Certified correlations of a spin-½ Heisenberg strip with two sites, one triangle and one square per cell

Each cell n ∈ ℤ has spins aₙ and bₙ of length ½ (ħ = 1), and

H = Σₙ [aₙ·bₙ + bₙ·aₙ₊₁ + aₙ·aₙ₊₁ + bₙ·bₙ₊₂].

Bound the mean of O = bₙ·bₙ₊₂, averaged over n, in every ground state, and then other correlations.

Bounds, including those on probabilities, are rounded outwards (lower ones down, upper ones up). Widths and probabilities come from the printed bounds.

The spectrum of O runs from −0.75 to 0.25. A matrix-product state of bond dimension χ = 48 has energy at most U = −0.9918 per cell. A ground state of H is a trial state for H + tΣₙO, so if that operator's energy is at least L(t), then t⟨O⟩ ≥ L(t) − U.

For t = −1, that operator is the sum of the translates of

K = a₂·b₂ + b₂·a₃ + a₂·a₃.

The cluster also holds b₁ and b₃, which this operator leaves free but the sectors count. The sectors of K begin at −0.75 for total spin ½, −0.75 for 3/2 and 0.75 for 5/2. So ⟨O⟩ ≤ (−0.75 + 0.9918)/(−1) ≤ −0.241.

Averaged over translations, any state's density matrix on the consecutive sites a₁, b₁, a₂, b₂, a₃, b₃, a₄, b₄, a₅, b₅ (written a₁…b₅) has equal marginals on its first and last eight spins. Minimizing the energy over all such matrices, at round values of t picked with hindsight from the optimization below, gives:

t | L(t) | ⟨O⟩
−1 | −0.751 | ≤ −0.240
−0.5 | −0.847 | ≤ −0.289
−0.2 | −0.9756 | ≤ −0.081
10 | −5.989 | ≥ −0.500
20 | −10.979 | ≥ −0.500
50 | −25.973 | ≥ −0.500

With t optimized for each side, and shown rounded, the interval closes as follows. Each row rests on separate certificates, which are not printed. At infinite t, H drops out, which leaves a bound on O alone, such as an end of its spectrum. Widths are fractions of the operator's spectral range.

best cluster tried of each length, by L(0) | L(0) | best t (lower, upper) | ⟨O⟩ | width | time
b₁…b₃ | −1.50001 | ∞, −1.0 | −0.75 to −0.241 | 51% | 0.06 s
a₁…b₃ | −1.327 | ∞, −1.0 | −0.75 to −0.241 | 51% | 0.08 s
a₁…a₄ | −1.326 | ∞, −0.792 | −0.75 to −0.260 | 49% | 0.09 s
a₁…b₄ | −1.326 | ∞, −0.792 | −0.75 to −0.260 | 49% | 0.1 s
b₁…b₅ | −1.087 | ∞, −0.684 | −0.501 to −0.296 | 21% | 0.3 s
a₁…b₅ | −1.066 | 17, −0.649 | −0.500 to −0.309 | 19% | 0.8 s

Without any U, a₁…b₅ allows −0.501 to 0.25; with U = −0.606 (χ = 1), −0.501 to 0.124; with U = −0.811 (χ = 2), −0.501 to −0.061; with U = −0.893 (χ = 4), −0.501 to −0.163; with U = −0.963 (χ = 8), −0.501 to −0.265.

The same method bounds other means. The last two columns, from the density matrix that gives L(0) and from the trial state, are uncertified.

operator | spectral range | proved on a₁…b₅ | width | at L(0) | trial state
aₙ·bₙ | 1 | −0.405 to 0.038 | 44% | −0.105 | −0.125
aₙ·aₙ₊₁ | 1 | −0.466 to −0.095 | 37% | −0.393 | −0.352
bₙ·bₙ₊₂ | 1 | −0.500 to −0.309 | 19% | −0.457 | −0.390
bₙ·bₙ₊₁ | 1 | −0.104 to 0.079 | 18% | 0.002 | 0.006
aₙ·bₙ₊₁ | 1 | −0.082 to 0.199 | 28% | 0.067 | 0.070
aₙ·aₙ₊₂ | 1 | −0.264 to 0.240 | 50% | 0.140 | 0.094
aₙ·bₙ₊₂ | 1 | −0.111 to 0.193 | 30% | 0.049 | 0.049
aₙ·aₙ₊₃ | 1 | −0.404 to 0.156 | 56% | −0.180 | −0.092
bₙ·bₙ₊₃ | 1 | −0.360 to 0.178 | 54% | −0.012 | −0.010

These averages over n have consequences. The spins bₙ and bₙ₊₂ are entangled for at least some n, as −0.309 < −0.25, the limit for separable states, and form a singlet with mean probability 55.9 to 75.0%. The signs of ⟨aₙ·bₙ⟩, ⟨bₙ·bₙ₊₁⟩, ⟨aₙ·bₙ₊₁⟩, ⟨aₙ·aₙ₊₂⟩, ⟨aₙ·bₙ₊₂⟩, ⟨aₙ·aₙ₊₃⟩ and ⟨bₙ·bₙ₊₃⟩ stay open.